Thermal magnetization of the spin-½ anisotropic XY antiferromagnet in a field on the edge-decorated honeycomb lattice at T = 12

The infinite edge-decorated honeycomb lattice has sites A to E in each cell (x,y). The bonds are A–B, A–C, A–E(0,−1), B–D(−1,0), C–D, D–E and their translates, where a bare letter means cell 0. Each site has Pauli matrices X, Y, Z, and H is the sum of 2 XᵢXⱼ + YᵢYⱼ over bonds and −Zᵢ over sites. Bound ⟨Z₁⟩, where spin 1 is on A, in any equilibrium state at temperature T = 12 that has all of H's symmetries.

Bounds are rounded outwards (lower ones down, upper ones up), unless marked "about". Gaps come from the printed numbers.

In equilibrium no local operator a can lower the free energy, which gives the energy–entropy balance ⟨a†[H,a]⟩/T ≥ ⟨a†a⟩ ln(⟨a†a⟩/⟨aa†⟩). The right side is convex, and so at least its tangent (1 + t)⟨a†a⟩ − c⟨aa†⟩ whenever c ≥ eᵗ.

Number the nearby sites 2 = B, 3 = C, 4 = E(0,−1), 5 = D(−1,0). Then [H, X₁] = −2iZ₁Y₂ − 2iZ₁Y₃ − 2iZ₁Y₄ − 2iY₁ and [H, Z₁] = −4iY₁X₂ + 2iX₁Y₂ − 4iY₁X₃ + 2iX₁Y₃ − 4iY₁X₄ + 2iX₁Y₄, and so on. Symmetry, with complex conjugation, reduces the averages needed below to m₁ = ⟨Z₁⟩, m₂ = ⟨X₁X₂⟩, m₃ = ⟨Y₁Y₂⟩, m₄ = ⟨Z₁Z₂⟩, m₅ = ⟨Y₁Y₅⟩, m₆ = ⟨X₁X₅⟩, m₇ = ⟨Y₂Y₃⟩, m₈ = ⟨X₂X₃⟩ and m₉ = ⟨Z₂⟩. Each inequality is scaled to whole numbers.

For a lower bound:
a = X₁ + iY₁ has ⟨a†a⟩ = 2 − 2m₁, ⟨aa†⟩ = 2 + 2m₁ and ⟨a†[H,a]⟩ = −4 + 4m₁ − 12m₂ − 6m₃, and with t = 0, c = 1 gives −2 + 26m₁ − 6m₂ − 3m₃ ≥ 0.
a = X₁X₂ + Y₁Y₂ − Z₁Z₂ has ⟨a†a⟩ = 3 + 2m₂ + 2m₃ − 2m₄, ⟨aa†⟩ = 3 + 2m₂ + 2m₃ − 2m₄ and ⟨a†[H,a]⟩ = −24m₂ − 12m₃ − 4m₅ − 8m₆ − 8m₇ − 16m₈, and with t = 0, c = 1 gives −6m₂ − 3m₃ − m₅ − 2m₆ − 2m₇ − 4m₈ ≥ 0.
a = −iY₂ + X₁Z₂ has ⟨a†a⟩ = 2 − 2m₂, ⟨aa†⟩ = 2 + 2m₂ and ⟨a†[H,a]⟩ = 8 + 2m₁ − 16m₂ − 6m₃ + 8m₆ + 2m₉, and with t = 1/2, c = 5/3 gives 6 + m₁ + 30m₂ − 3m₃ + 4m₆ + m₉ ≥ 0.
a = −iY₂ + X₁Z₂ + iY₁ − Z₁X₂ has ⟨a†a⟩ = 4 − 4m₂ − 4m₃ − 4m₄, ⟨aa†⟩ = 4 + 4m₂ − 4m₃ + 4m₄ and ⟨a†[H,a]⟩ = 16 − 40m₂ − 28m₃ − 16m₄ + 4m₅ + 8m₆ + 8m₇ + 16m₈, and with t = 1/2, c = 5/3 gives 6 + 28m₂ − 9m₃ + 34m₄ + m₅ + 2m₆ + 2m₇ + 4m₈ ≥ 0.
a = Z₂ − iX₁Y₂ + iY₁X₂ − Z₁ has ⟨a†a⟩ = 4 − 4m₂ − 4m₃ − 4m₄, ⟨aa†⟩ = 4 + 4m₂ + 4m₃ − 4m₄ and ⟨a†[H,a]⟩ = 24 − 48m₂ − 36m₃ − 24m₄ + 4m₅ + 8m₆ + 8m₇ + 16m₈, and with t = 1, c = 11/4 gives 15 + 45m₂ + 48m₃ − 15m₄ + m₅ + 2m₆ + 2m₇ + 4m₈ ≥ 0.
Added with weights 48, 6, 3, 2, 4, these make −6 + 1251m₁ + 2m₂ + 3m₃ + 8m₄ + 12m₆ + 3m₉ ≥ 0. As no m exceeds 1 in size, m₁ ≥ −22/1251, about −0.018.

For an upper bound:
a = X₁X₂ + Y₁Y₂ − Z₁Z₂ has ⟨a†a⟩ = 3 + 2m₂ + 2m₃ − 2m₄, ⟨aa†⟩ = 3 + 2m₂ + 2m₃ − 2m₄ and ⟨a†[H,a]⟩ = −24m₂ − 12m₃ − 4m₅ − 8m₆ − 8m₇ − 16m₈, and with t = 0, c = 1 gives −6m₂ − 3m₃ − m₅ − 2m₆ − 2m₇ − 4m₈ ≥ 0.
a = X₁ − iY₁ has ⟨a†a⟩ = 2 + 2m₁, ⟨aa†⟩ = 2 − 2m₁ and ⟨a†[H,a]⟩ = 4 + 4m₁ − 12m₂ − 6m₃, and with t = 1/4, c = 9/7 gives 17 − 199m₁ − 42m₂ − 21m₃ ≥ 0.
a = −iY₂ + X₁Z₂ has ⟨a†a⟩ = 2 − 2m₂, ⟨aa†⟩ = 2 + 2m₂ and ⟨a†[H,a]⟩ = 8 + 2m₁ − 16m₂ − 6m₃ + 8m₆ + 2m₉, and with t = 1/2, c = 5/3 gives 6 + m₁ + 30m₂ − 3m₃ + 4m₆ + m₉ ≥ 0.
a = −iY₂ + X₁Z₂ + iY₁ − Z₁X₂ has ⟨a†a⟩ = 4 − 4m₂ − 4m₃ − 4m₄, ⟨aa†⟩ = 4 + 4m₂ − 4m₃ + 4m₄ and ⟨a†[H,a]⟩ = 16 − 40m₂ − 28m₃ − 16m₄ + 4m₅ + 8m₆ + 8m₇ + 16m₈, and with t = 1/2, c = 5/3 gives 6 + 28m₂ − 9m₃ + 34m₄ + m₅ + 2m₆ + 2m₇ + 4m₈ ≥ 0.
a = Z₂ − iX₁Y₂ + iY₁X₂ − Z₁ has ⟨a†a⟩ = 4 − 4m₂ − 4m₃ − 4m₄, ⟨aa†⟩ = 4 + 4m₂ + 4m₃ − 4m₄ and ⟨a†[H,a]⟩ = 24 − 48m₂ − 36m₃ − 24m₄ + 4m₅ + 8m₆ + 8m₇ + 16m₈, and with t = 1, c = 11/4 gives 15 + 45m₂ + 48m₃ − 15m₄ + m₅ + 2m₆ + 2m₇ + 4m₈ ≥ 0.
Added with weights 6, 7, 3, 2, 4, these make 209 − 1390m₁ − 4m₂ + 8m₄ + 12m₆ + 3m₉ ≥ 0. As no m exceeds 1 in size, m₁ ≤ 118/695, about 0.170.

Imposing this for every a on k connected sites, at 12 equally spaced t up to ±0.6875, with stationarity and positive density matrices on k + 1 sites, is a semidefinite program. Gaps are relative to the last interval's midpoint, 0.0800.
k | shapes of k sites | unknown averages | m₁ ≥ | m₁ ≤ | gap | time
1 | 2 | 5 | −0.204 | 0.313 | 646% | 0.1 s
2 | 1 | 21 | 0.027 | 0.134 | 134% | 0.1 s
3 | 2 | 71 | 0.047 | 0.113 | 83% | 2 s

At k = 3, the range is [−0.971, 0.971] without the balance inequalities, [0.044, 0.168] with only the negative t, [0.042, 0.114] with only the positive t, and [0.044, 0.115] with four t up to ±0.5625. Leaving out stationarity gives [0.040, 0.120]. At other temperatures, with the t spaced to suit, it is [0.018, 0.024] at T = 48, [0.032, 0.050] at T = 24, [0.030, 0.247] at T = 6 and [−0.068, 0.444] at T = 3.